Enclosing the natural occupation numbers of triplet HNCl⁺

HNCl⁺ lies in the yz plane, with z pointing from N to Cl and H on the +y side. It has N–H = 1.05 Å, N–Cl = 1.55 Å and ∠HNCl = 135°. Ĥ is the Coulomb Hamiltonian of 12 electrons (12 more are frozen) in 9 orbitals: 6a′² 7a′² 8a′² 2a″² 9a′² 10a′¹ 3a″¹ of Hartree–Fock (ROHF) in cc-pVDZ, and the 2 virtual combinations closest to the STO-3G space. Its rounded integrals define a finite-basis problem, not the continuum one. Energies are in mEh, with totals counted from E(ROHF) = −514.090 Eh. The spin-averaged Fock levels are 6a′ −1628, 7a′ −1299 (43% on N), 8a′ −1021 (51% on Cl), 2a″ −853 (85% on Cl), 9a′ −848 (85% on Cl), 10a′ −564 (80% on N), 3a″ −520 (85% on N), 11a′ 6 (48% on Cl) and 12a′ 242 (51% on H). Percentages are uncertified weights of orbitals on atoms and, below, of vectors in excitations i → a of the ROHF determinant (only the largest are listed).

ψ is the lowest of 1722 ³A″ states (in Cs), and n₁ ≥ … ≥ n₉ are the eigenvalues of its spin-summed one-electron density matrix. Given sharp floors L under its energy and β under the next level, bound them from the energies E and occupations of trial states φ: configuration interaction truncated by excitation rank. Bounds are rounded outwards. Widths are taken from the printed bounds; other table entries, intermediate steps and diagnostics use unrounded values.

As an exception, sums of occupations come from their rounded bounds. The margin (±) from Weyl's inequality is rounded up.

The second ³A″ level (75% 9a′ → 10a′), rounded down, is β = 126. A verified Cholesky factorization of Ĥ − β plus a rank-one term proves that only ψ lies below it (this step needs the whole matrix, and is not timed below). A converged Temple bound gives L ≈ −70.9051. By Eckart, the angle between φ and ψ has sin²θ ≤ (E − L)/(β − L). Half of any orbital's occupation is a probability, sin²α, and no measurement separates two states by more than their angle, so α moves by at most θ. By min–max this holds for each n_k.

CISD lies 3.1672 above L, so θ ≤ arcsin √(3.1672/196.905) ≈ 0.1272. Its n₈ = 0.0378 has α = 0.1378, so ψ's lies between 2 sin²(0.1378 − θ) and 2 sin²(0.1378 + θ), in [0.0002, 0.1372]. Its n₅ = 1.9668 has α = 1.4417, so ψ's lies between 2 sin²(1.4417 − θ) and 2 sin²(1.4417 + θ), in [1.871, 2]. Weyl's inequality with the trace distance gives only n₈ = 0.0378 ± 0.254, which does not even prove it positive. The last column divides by the uncertified true n₈ = 0.0418.
φ | dimension | ms to find φ | E − L | θ ≤ | true θ (uncertified) | n₅ of φ | of ψ | n₈ of φ | of ψ | width/n₈
ROHF | 1 | <0.1 | 70.9 | 0.644 | 0.26 | 2 | [1.279, 2] | 0 | [0, 0.721] | 17
CIS | 32 | 0.8 | 64.1 | 0.608 | 0.24 | 1.9940 | [1.243, 2] | 0.0076 | [0, 0.770] | 18
CISD | 250 | 5 | 3.17 | 0.128 | 0.040 | 1.9668 | [1.871, 2] | 0.0378 | [0.0002, 0.1372] | 3.3
CISDT | 824 | 110 | 1.44 | 0.0857 | 0.024 | 1.9652 | [1.906, 1.996] | 0.0400 | [0.006, 0.102] | 2.3
CISDTQ | 1449 | 750 | 0.0418 | 0.0146 | 0.0035 | 1.9635 | [1.955, 1.971] | 0.0417 | [0.033, 0.051] | 0.43
CISDTQ5 | 1698 | 1300 | 0.00592 | 0.00549 | 0.0012 | 1.9634 | [1.9604, 1.9664] | 0.0418 | [0.0387, 0.0451] | 0.15

With CISDTQ5's θ ≤ 0.00549:
occupation | φ's natural orbital | in φ | α | in ψ
n₁ | 61% 6a′ | 1.9985 | 1.5434 | [1.9978, 1.9991]
n₂ | 56% 7a′ | 1.9836 | 1.4802 | [1.9816, 1.9856]
n₃ | 100% 2a″ | 1.9819 | 1.4755 | [1.9797, 1.9839]
n₄ | 71% 9a′ | 1.9775 | 1.4645 | [1.9751, 1.9798]
n₅ | 80% 8a′ | 1.9634 | 1.4352 | [1.9604, 1.9664]
n₆ | 100% 3a″ | 1.0170 | 0.7939 | [1.006, 1.029]
n₇ | 99% 10a′ | 1.0153 | 0.7931 | [1.004, 1.027]
n₈ | 90% 11a′ | 0.0418 | 0.1451 | [0.0387, 0.0451]
n₉ | 90% 12a′ | 0.0209 | 0.1024 | [0.0187, 0.0232]

The weak occupations, from n₈ on, add up to [0.057, 0.069], while 12 less the others gives [0.029, 0.096]. Between 0.02 and 1.98, a common rule for choosing active orbitals, lie n₄ to n₈, and n₃ and n₉ remain undecided. Lowering L by 0.1 would widen n₈ to [0.029, 0.057], by 1 to [0.010, 0.093] and by 10 to [0, 0.258].

Varying N–Cl, with new orbitals, CISDTQ5 gives:
N–Cl | E − L | β − L | θ ≤ | n₅ of φ | of ψ | n₈ of φ | of ψ
1.30 Å | 0.00637 | 265 | 0.00491 | 1.9781 (8a′) | [1.9759, 1.9801] | 0.0216 (11a′) | [0.0195, 0.0237]
1.55 Å | 0.00592 | 197 | 0.00549 | 1.9634 (8a′) | [1.9604, 1.9664] | 0.0418 (11a′) | [0.0387, 0.0451]
1.80 Å | 0.00240 | 128 | 0.00434 | 1.9397 (8a′) | [1.9366, 1.9426] | 0.0754 (11a′) | [0.0721, 0.0788]
2.10 Å | 0.000449 | 53 | 0.00292 | 1.9044 (8a′) | [1.9019, 1.9069] | 0.1370 (11a′) | [0.1340, 0.1400]
2.50 Å | 4.08×10⁻⁵ | 17 | 0.00157 | 1.5511 (10a′) | [1.5484, 1.5537] | 0.4111 (11a′) | [0.4085, 0.4136]

So n₈ rises at each step from 1.30 Å to 2.50 Å.